Completing the square for an octic potential on the line

(a) A particle on the line has H = −d²/dx² + V with V = x⁸/2 − x⁴/4 − 2x² (ħ²/2m = 1). E₀ is its lowest energy. Bound E₀ from below by factorizing H, and from above by a trial state.
(b) As in (a), with V = x⁸/2 − x⁴ − 2x².
(c) As in (a), with V = x⁸/2 − 2x⁴ − 2x².

Bounds are rounded outwards (lower ones down, upper ones up). Gaps, and the percentages by which bounds miss, come from the rounded numbers as printed.

(a) The ground state has no node, so work among even states. By symmetry all formulas are written for x > 0.

For real W(x), integrating ‖ψ′ + Wψ‖² by parts gives H = A†A + U, with A = d/dx + W and U = V + W′ − W² (W(0) = 0 leaves no boundary term). As A†A ≥ 0, E₀ ≥ inf U, and a number lies under U if the difference can be written with no negative term.

With W = ax³, U = x⁸/2 − a²x⁶ − x⁴/4 + (3a − 2)x², and inf U is largest near a = 0.793. For W = x³,
  W′ = 3x² and W² = x⁶
  U = x⁸/2 − x⁶ − x⁴/4 + x²
  U = x²(x² − 3/2)²(x²/2 + 7/16) + (1/16)x²(x² − 1/2)² ≥ 0
so E₀ ≥ 0.

Upper bound. The mean energy of any trial state is at least E₀. The state ψ = e^(−ax²/2) has ⟨xⁿ⁺²⟩/⟨xⁿ⟩ = (n + 1)/(2a), and kinetic energy a/2. So ⟨H⟩ = a/2 + 105/(32a⁴) − 3/(16a²) − 1/a, which has a minimum near a = 1.70, and a = 2 gives E₀ ≤ 1 + 105/512 − 3/64 − 1/2 = 337/512 < 0.66.

A more flexible state does better. Take ψ = (1 + 2x²)φ with φ = e^(−3x²/2), so that ψ′/φ = x − 6x³. Averaging over the normalized φ², ⟨xⁿ⁺²⟩/⟨xⁿ⟩ = (n + 1)/6, so ⟨x²⟩ = 1/6, ⟨x⁴⟩ = 1/12, ⟨x⁶⟩ = 5/72, ⟨x⁸⟩ = 35/432, ⟨x¹⁰⟩ = 35/288 and ⟨x¹²⟩ = 385/1728. Then
  norm = ⟨4x⁴ + 4x² + 1⟩ = 1/3 + 2/3 + 1 = 2
  kinetic = ⟨36x⁶ − 12x⁴ + x²⟩ = 5/2 − 1 + 1/6 = 5/3
  potential = ⟨2x¹² + 2x¹⁰ − x⁸/2 − 9x⁶ − 33x⁴/4 − 2x²⟩ = 385/864 + 35/144 − 35/864 − 5/8 − 11/16 − 1/3 = −431/432
and E₀ ≤ (5/3 − 431/432)/2 = 289/864 < 0.34.

So 0.00 ≤ E₀ ≤ 0.34, a gap of 17% of the zero-point energy (2.01). Numerically (uncertified) E₀ ≈ 0.237. On the same scale the lower bound misses it by 12%, and the upper bounds 0.66 and 0.34 by 21% and 5.1%. In the numerical state, ⟨A†A⟩ makes up 7% of E₀ and ⟨U⟩ the other 93%.

(b) With W = ax⁴, U = (1/2 − a²)x⁸ − x⁴ + 4ax³ − 2x², and inf U is largest near a = 0.703. For W = 7x⁴/10,
  W′ = 14x³/5 and W² = 49x⁸/100
  U = x⁸/100 − x⁴ + 14x³/5 − 2x²
  U + 135/512 = x⁸/100 − x⁴ + 14x³/5 − 2x² + 135/512 = (x − 3/4)²[(x − 7/4)²(x⁴/100 + x³/20 + 129x²/800 + 137x/320 + 523/25600) + 191x/2560 + 34193/102400] + (3289/25600)(x − 9/16)² ≥ 0
so E₀ ≥ −135/512 > −0.27.

Upper bound. The state ψ = e^(−ax²/2) has ⟨xⁿ⁺²⟩/⟨xⁿ⟩ = (n + 1)/(2a), and kinetic energy a/2. So ⟨H⟩ = a/2 + 105/(32a⁴) − 3/(4a²) − 1/a, which has a minimum near a = 1.60, and a = 2 gives E₀ ≤ 1 + 105/512 − 3/16 − 1/2 = 265/512 < 0.52.

A more flexible state does better. Take ψ = (1 + 2x²)φ with φ = e^(−3x²/2), so that ψ′/φ = x − 6x³. Averaging over the normalized φ², ⟨xⁿ⁺²⟩/⟨xⁿ⟩ = (n + 1)/6, so ⟨x²⟩ = 1/6, ⟨x⁴⟩ = 1/12, ⟨x⁶⟩ = 5/72, ⟨x⁸⟩ = 35/432, ⟨x¹⁰⟩ = 35/288 and ⟨x¹²⟩ = 385/1728. Then
  norm = ⟨4x⁴ + 4x² + 1⟩ = 1/3 + 2/3 + 1 = 2
  kinetic = ⟨36x⁶ − 12x⁴ + x²⟩ = 5/2 − 1 + 1/6 = 5/3
  potential = ⟨2x¹² + 2x¹⁰ − 7x⁸/2 − 12x⁶ − 9x⁴ − 2x²⟩ = 385/864 + 35/144 − 245/864 − 5/6 − 3/4 − 1/3 = −653/432
and E₀ ≤ (5/3 − 653/432)/2 = 67/864 < 0.08.

So −0.27 ≤ E₀ ≤ 0.08, a gap of 13% of the zero-point energy (2.72). Numerically (uncertified) E₀ ≈ −0.144. On the same scale the lower bound misses it by 4.6%, and the upper bounds 0.52 and 0.08 by 24% and 8.2%. In the numerical state, ⟨A†A⟩ makes up under 1% of E₀ + 135/512 and ⟨U + 135/512⟩ the rest.

(c) With W = ax⁴, U = (1/2 − a²)x⁸ − 2x⁴ + 4ax³ − 2x², and inf U is largest near a = 0.512. For W = x⁴/2,
  W′ = 2x³ and W² = x⁸/4
  U = x⁸/4 − 2x⁴ + 2x³ − 2x²
  U + 232/81 = x⁸/4 − 2x⁴ + 2x³ − 2x² + 232/81 = (x − 4/3)²(x⁶/4 + 2x⁵/3 + 4x⁴/3 + 64x³/27 + 158x²/81 + 242x/81 + 38/81) + (1480/729)(x − 1)² ≥ 0
so E₀ ≥ −232/81 > −2.87.

Upper bound. The state ψ = e^(−ax²/2) has ⟨xⁿ⁺²⟩/⟨xⁿ⟩ = (n + 1)/(2a), and kinetic energy a/2. So ⟨H⟩ = a/2 + 105/(32a⁴) − 3/(2a²) − 1/a, which has a minimum near a = 1.47, and a = 2 gives E₀ ≤ 1 + 105/512 − 3/8 − 1/2 = 169/512 < 0.34.

A more flexible state does better. Take ψ = (1 + 5x²/2)φ with φ = e^(−5x²/4), so that ψ′/φ = 5x/2 − 25x³/4. Averaging over the normalized φ², ⟨xⁿ⁺²⟩/⟨xⁿ⟩ = (n + 1)/5, so ⟨x²⟩ = 1/5, ⟨x⁴⟩ = 3/25, ⟨x⁶⟩ = 3/25, ⟨x⁸⟩ = 21/125, ⟨x¹⁰⟩ = 189/625 and ⟨x¹²⟩ = 2079/3125. Then
  norm = ⟨25x⁴/4 + 5x² + 1⟩ = 3/4 + 1 + 1 = 11/4
  kinetic = ⟨625x⁶/16 − 125x⁴/4 + 25x²/4⟩ = 75/16 − 15/4 + 5/4 = 35/16
  potential = ⟨25x¹²/8 + 5x¹⁰/2 − 12x⁸ − 45x⁶/2 − 12x⁴ − 2x²⟩ = 2079/1000 + 189/250 − 252/125 − 27/10 − 36/25 − 2/5 = −3721/1000
and E₀ ≤ (35/16 − 3721/1000)/(11/4) = −3067/5500 < −0.55.

So −2.87 ≤ E₀ ≤ −0.55, a gap of 56% of the zero-point energy (4.12). Numerically (uncertified) E₀ ≈ −0.929. On the same scale the lower bound misses it by 47%, and the upper bounds 0.34 and −0.55 by 31% and 9.2%. In the numerical state, ⟨A†A⟩ makes up 6% of E₀ + 232/81 and ⟨U + 232/81⟩ the other 94%.